A ground-state bootstrap for a spin-½ chain with XYY, YYX, YIY, XZ and ZX terms

Each site n ∈ ℤ has a spin ½, with Pauli matrices Xₙ, Yₙ, Zₙ, and

H = Σₙ [XₙYₙ₊₁Yₙ₊₂ + YₙYₙ₊₁Xₙ₊₂ + 2 YₙYₙ₊₂ + 0.25 (XₙZₙ₊₁ + ZₙXₙ₊₁)].

Without a trial state, bound ⟨YₙYₙ₊₁Xₙ₊₂⟩ and the energy per site, e, in every translation-invariant ground state.

Bounds are rounded outwards (lower ones down, upper ones up). Widths and percentages come from the printed bounds.

A ground state is stationary and no local operator A can lower its energy, so ⟨[H, A]⟩ = 0 and ⟨A†[H, A]⟩ ≥ 0. Here

[H, Xₙ] = 2i(0.25Xₙ₋₁Yₙ + 0.25YₙXₙ₊₁ − 2Yₙ₋₂Zₙ − 2ZₙYₙ₊₂ − Xₙ₋₂Yₙ₋₁Zₙ − Xₙ₋₁ZₙYₙ₊₁ − Yₙ₋₁ZₙXₙ₊₁ − ZₙYₙ₊₁Xₙ₊₂),
[H, Yₙ] = 2i(−0.25Xₙ₋₁Xₙ + 0.25Zₙ₋₁Zₙ − 0.25XₙXₙ₊₁ + 0.25ZₙZₙ₊₁ + Yₙ₋₂Yₙ₋₁Zₙ + ZₙYₙ₊₁Yₙ₊₂),
[H, Zₙ] = 2i(−0.25Zₙ₋₁Yₙ − 0.25YₙZₙ₊₁ + 2Yₙ₋₂Xₙ + 2XₙYₙ₊₂ + Xₙ₋₂Yₙ₋₁Xₙ − Yₙ₋₂Yₙ₋₁Yₙ + Xₙ₋₁XₙYₙ₊₁ + Yₙ₋₁XₙXₙ₊₁ + XₙYₙ₊₁Xₙ₊₂ − YₙYₙ₊₁Yₙ₊₂).

A semidefinite program over locally translation-invariant density matrices on four spins gives only ⟨YₙYₙ₊₁Xₙ₊₂⟩ ≤ 0.708. Each line adds one equation, or the real part of one inequality, rescaled and with its strings translated to the origin. It was picked for its gain and brevity, from up to 12 violated ones tried at that step. Its value at the previous optimum and the program's new bound follow.
- A = Y₁Z₂: ⟨3X₁Z₂ + Z₁X₂ + 16Y₁Y₃ + 8X₁Y₂Y₃ + 16Y₁Y₂X₃⟩ ≤ 0 (was 11.31), and still ⟨YₙYₙ₊₁Xₙ₊₂⟩ ≤ 0.708.
- A = Y₁Z₂: ⟨Z₁ + 4X₁X₂ + 4X₁X₃ − 4Y₁Y₃ − X₁X₂Z₃ + 8Y₁Y₂X₃ − Y₁Y₂Z₃ + Z₁Z₂Z₃ + 8Y₁X₂Y₄ + 4Y₁X₂Y₃X₄ − 4Y₁Y₂Y₃Y₄ + 4Y₁Y₂Z₃Z₄⟩ = 0 (was 10.16), and now ⟨YₙYₙ₊₁Xₙ₊₂⟩ ≤ 0.546.
- A = Y₁ − Y₂ + 2iY₁Y₂: ⟨X₁Z₂ + Z₁X₂ + 4X₁Y₂Y₃ + 4Y₁Y₂X₃⟩ ≤ 0 (was 2.44), and now ⟨YₙYₙ₊₁Xₙ₊₂⟩ ≤ 0.511.
- A = Z₁Y₂: ⟨Z₁ + 4X₁X₂ + 4X₁X₃ − 4Y₁Y₃ + 8X₁Y₂Y₃ − Z₁X₂X₃ − Z₁Y₂Y₃ + Z₁Z₂Z₃ + 8Y₁X₃Y₄ + 4X₁Y₂X₃Y₄ − 4Y₁Y₂Y₃Y₄ + 4Z₁Z₂Y₃Y₄⟩ = 0 (was −2.79), and now ⟨YₙYₙ₊₁Xₙ₊₂⟩ ≤ 0.474.

Starting afresh from e ≤ 2.742:
- A = X₁Z₂: ⟨X₁Z₂ + 16Y₁Y₃ + 6X₁Y₂Y₃ + 2Y₁Y₂X₃⟩ ≤ 0 (was 17.18), and now e ≤ 0.735.
- A = Z₁ + 3iY₁Z₂: ⟨14X₁Z₂ + 5Z₁X₂ + 80Y₁Y₃ + 3Z₁Z₃ + 42X₁Y₂Y₃ + 12X₁Z₂X₃ + 78Y₁Y₂X₃ − 12Y₁Z₂Y₃ + 12Z₁X₂X₃ + 12Y₁Y₂Z₄⟩ ≤ −3 (was 67.57), and now e ≤ 0.262.
- A = Y₁X₂ + Z₁Y₂: ⟨X₁Z₂ − Y₁Y₂ + 3Z₁X₂ − X₁X₃ + 16Y₁Y₃ − Z₁Z₃ + 10X₁Y₂Y₃ − 4X₁Z₂X₃ + 10Y₁Y₂X₃ − 4Z₁X₂X₃ − 4Y₁Y₂Z₄⟩ ≤ 0 (was 9.83), and now e ≤ 0.138.
The short conditions tried left ⟨YₙYₙ₊₁Xₙ₊₂⟩ ≥ −0.708 almost or wholly unchanged.

The state may be averaged over complex conjugation and over the Pauli strings that commute with H, which settles many equations. With the remaining ones that fit the window (for single strings A within it), and the inequalities of all A on k adjacent spins, the bounds are as follows. Widths are those of e, relative to the estimate |e| ≈ 2.03126 from the trial state below.

spins | k | equations | ⟨YₙYₙ₊₁Xₙ₊₂⟩ | e | width / |e| | time
3 | 1 | 1 | −1 to 1 | −2.862 to 0.133 | 147% | 0.05 s
4 | 2 | 5 | −0.703 to 0.399 | −2.563 to −0.107 | 121% | 0.1 s
5 | 3 | 22 | −0.551 to 0.011 | −2.0892 to −0.856 | 61% | 2 s
6 | 3 | 92 | −0.524 to 0.005 | −2.074 to −0.873 | 59% | 28 s

A matrix-product state of bond dimension 32 has ⟨YₙYₙ₊₁Xₙ₊₂⟩ = −0.1780 and proves e ≤ −2.03126. On five spins:

conditions | ⟨YₙYₙ₊₁Xₙ₊₂⟩
equations only | −0.560 to 0.561
equations, k = 1 | −0.560 to 0.494
equations, k = 2 | −0.560 to 0.362
equations, k = 3 | −0.551 to 0.011
e ≤ −2.03126 only | −0.473 to −0.054
equations, k = 3, e ≤ −2.03126 | −0.464 to −0.080

The interval from commutators, of width 0.562, is 1.3 times wider than the one from the trial energy, of width 0.419. On five spins positivity alone gives e ≥ −2.0905, and commutators raise that to −2.0892, closing about 2% of its gap to −2.03126. Without a trial state, the best bounds are −0.524 ≤ ⟨YₙYₙ₊₁Xₙ₊₂⟩ ≤ 0.005 and −2.074 ≤ e ≤ −0.873. They come from the first table's row for six spins. The programs' certificates are not printed.